The best shape of cluster for the Hubbard model with exchange on the square lattice at n = 3/4

Spin-½ electrons move on an infinite two-dimensional lattice. The bond vectors, in the lattice basis, are (1,0), (0,1). Each site has four bonds.

  H = Σ_bonds [−t T_ij + J S_i·S_j] + Σ_sites U d_i,

with T_ij = Σ_σ (c†_iσ c_jσ + h.c.), n_i = n_i↑ + n_i↓, d_i = n_i↑ n_i↓ and S_i the spin at i. Here t = 1, J = 0.5 and U = 10. There are n = 3/4 electrons per site, and e is the ground-state energy per site.

Which of these clusters of six sites gives the highest lower bound on e? Sites are named by position, so 10 is the site at (1,0).
  (a) 00 01 02 10 12 20
  (b) 00 01 02 11 20 21
  (c) 02 10 11 12 13 22
  (d) 01 02 10 11 21 22
  (e) 01 02 10 11 12 20
  (f) 00 01 02 10 11 20
  (g) 00 01 02 10 11 21
  (h) 01 02 10 11 12 21
  (i) 00 01 02 10 11 12

Bounds are rounded outwards (lower ones down, upper ones up). Gaps come from the printed numbers.

Averaging a ground state over the lattice's symmetries keeps its energy and gives equivalent terms equal means. So if a cluster operator h has the same total coefficient, for each type of term, as one cell of H − μ Σ n_i, then e − 0.75μ = ⟨h⟩, which is at least the lowest level λ of h over all sectors of particle number and Sᶻ. Each bound has its own best μ, and a cluster's means refer to a mixture of the lowest states of h with the right density. A cell has two bonds, so with the sites numbered as listed, equal weights are:
cluster | bonds | shape | weight of a bond | of a site
(a) | 12 14 23 35 46 | path | 2/5 | 1/6
(b) | 12 23 24 46 56 | tree | 2/5 | 1/6
(c) | 14 23 34 45 46 | tree | 2/5 | 1/6
(d) | 12 14 34 45 56 | tree | 2/5 | 1/6
(e) | 12 14 25 34 36 45 | 4-ring, two dangling sites | 1/3 | 1/6
(f) | 12 14 23 25 45 46 | 4-ring, two dangling sites | 1/3 | 1/6
(g) | 12 14 23 25 45 56 | 4-ring, two dangling sites | 1/3 | 1/6
(h) | 12 14 25 34 45 46 | 4-ring, two dangling sites | 1/3 | 1/6
(i) | 12 14 23 25 36 45 56 | two 4-rings | 2/7 | 1/6

Upper bounds come from trial states. Uncorrelated sites, filled at random so as to minimize just the on-site terms, have energy 0. A Hartree–Fock state in a tripled cell (local spins up to 0.45, a net spin of 0.04 per site, densities that differ by up to 0.28 on equivalent sites) gives e ≤ −0.7297. Separate strips holding 7/8 of the bonds, in matrix-product states of bond dimension 120, give e ≤ −0.9258. A gap is the distance from a lower bound to −0.9258, relative to the energy 0.9258 gained over the uncorrelated sites.

Each bound is at its best μ. N lists the particle numbers in one optimal mixture, with uncertified probabilities.
cluster | equal weights | optimized weights | gap | N | seconds
(a) | −1.8916 | −1.8194 | 97% | 4 (0.50), 5 (0.50) | 0.6
(b) | −1.8329 | −1.6504 | 78% | 4 (0.50), 5 (0.50) | 0.6
(c) | −1.6709 | −1.4198 | 53% | 4 (0.50), 5 (0.50) | 0.8
(d) | −1.8073 | −1.6344 | 77% | 4 (0.50), 5 (0.50) | 0.7
(e) | −1.6241 | −1.4514 | 57% | 4 (0.50), 5 (0.50) | 0.9
(f) | −1.5565 | −1.4374 | 55% | 4 (0.52), 5 (0.46), 6 (0.02) | 0.5
(g) | −1.5445 | −1.4261 | 54% | 4 (0.50), 5 (0.50) | 0.6
(h) | −1.5199 | −1.3782 | 49% | 4 (0.664), 5 (0.172), 6 (0.164) | 0.6
(i) | −1.4380 | −1.3711 | 48% | 4 (0.543), 5 (0.413), 6 (0.044) | 0.5

Cluster (i) is best either way. Reweighting helps (c) most, by 0.2511.

The weights of (a), at μ = 0.54, round to
  h = −0.61 T_12 − 0.96(T_14 + T_23)/2 − 0.43(T_35 + T_46)/2 + 0.34 S_1·S_2 + 0.47(S_1·S_4 + S_2·S_3)/2 + 0.19(S_3·S_5 + S_4·S_6)/2 + 5.54(d_1 + d_2)/2 + 3.49(d_3 + d_4)/2 + 0.97(d_5 + d_6)/2 − 0.27(n_1 + n_2)/2 − 0.18(n_3 + n_4)/2 − 0.09(n_5 + n_6)/2.
With 0, 1, 2, … electrons the lowest levels are about 0.00, −1.01, −1.74, −2.04, −2.224, −2.225, −2.07, −1.51, −0.97, 0.78, 2.61, 5.54, 8.92. The proved minimum gives e ≥ −2.2246 + 0.54 × 0.75 = −1.8196. A separate certificate, not shown, has less rounded coefficients, and its own minimum over all particle numbers gives −1.8194.

The weights of (h), at μ = 1.17, round to
  h = −0.47(T_12 + T_25)/2 − 0.96(T_14 + T_45)/2 − 0.57(T_34 + T_46)/2 − 0.06(S_1·S_2 + S_2·S_5)/2 + 0.56(S_1·S_4 + S_4·S_5)/2 + 0.5(S_3·S_4 + S_4·S_6)/2 + 3.49(d_1 + d_5)/2 + 1.35 d_2 + 1.16(d_3 + d_6)/2 + 4 d_4 − 0.58(n_1 + n_5)/2 − 0.19 n_2 − 0.11(n_3 + n_6)/2 − 0.29 n_4.
The levels are about 0.00, −1.11, −1.93, −2.14, −2.256, −2.256, −2.256, −1.71, −1.04, 0.12, 1.51, 3.71, 7.66. The proved minimum gives e ≥ −2.2563 + 1.17 × 0.75 = −1.3788. A separate certificate with less rounded coefficients gives −1.3782.

For (i), at μ = 1, h is the sum over rows of the coefficient times the average of the operators.
operators | equal share | mean at equal shares (uncertified) | optimized coefficient, rounded
T_ij, total −2:
  T_12, T_23, T_45, T_56 | 4/7 | 0.69 | −1.13
  T_14, T_36 | 2/7 | 0.92 | −0.42
  T_25 | 1/7 | 0.77 | −0.45
d_i, total 10:
  d_1, d_3, d_4, d_6 | 2/3 | 0.03 | 4.84
  d_2, d_5 | 1/3 | 0.03 | 5.16
S_i·S_j, total 1:
  S_1·S_2, S_2·S_3, S_4·S_5, S_5·S_6 | 4/7 | −0.13 | 0.73
  S_1·S_4, S_3·S_6 | 2/7 | −0.38 | 0.04
  S_2·S_5 | 1/7 | −0.17 | 0.23
n_i, total −1:
  n_1, n_3, n_4, n_6 | 2/3 | 0.80 | −0.5
  n_2, n_5 | 1/3 | 0.65 | −0.5
The levels are about 0.00, −0.96, −1.71, −1.99, −2.122, −2.120, −2.122, −1.09, 0.11, 1.37, 2.65, 5.12, 8.00. The proved minimum gives e ≥ −2.1223 + 1 × 0.75 = −1.3723. A separate certificate with less rounded coefficients gives −1.3711. Equal weights let ⟨S_1·S_2⟩ exceed ⟨S_1·S_4⟩ by 0.25, and the optimum brings both to about −0.19.

The gap 0.4453 of (i) splits among the terms of H by the difference of their uncertified means:
term | coefficient per site | mean in the bound | in the best trial state | part of the gap
T_ij | −2 | 0.733 | 0.491 | 0.484
d_i | 10 | 0.028 | 0.018 | −0.100
S_i·S_j | 1 | −0.187 | −0.126 | 0.061

Two shapes can share H, each adding its own λ. Pairing (i) with (h) gives −1.3697, and pairing it with (a), (b), (c), (d), (e), (f) or (g) gains nothing at this precision.

Result: −1.3697 ≤ e ≤ −0.9258, a gap of 48%. The lower bound comes from pairing (i) with (h), by a separate certificate that is not shown. The best mean-field energy found, −0.7297, is too high by 0.1961 to 0.6400.

With U and J tripled, the optimized bounds become (a) −1.9674, (b) −1.7873, (c) −1.5417, (d) −1.7717, (e) −1.6280, (f) −1.6139, (g) −1.5889, (h) −1.5140 and (i) −1.5520, so now (h) is best.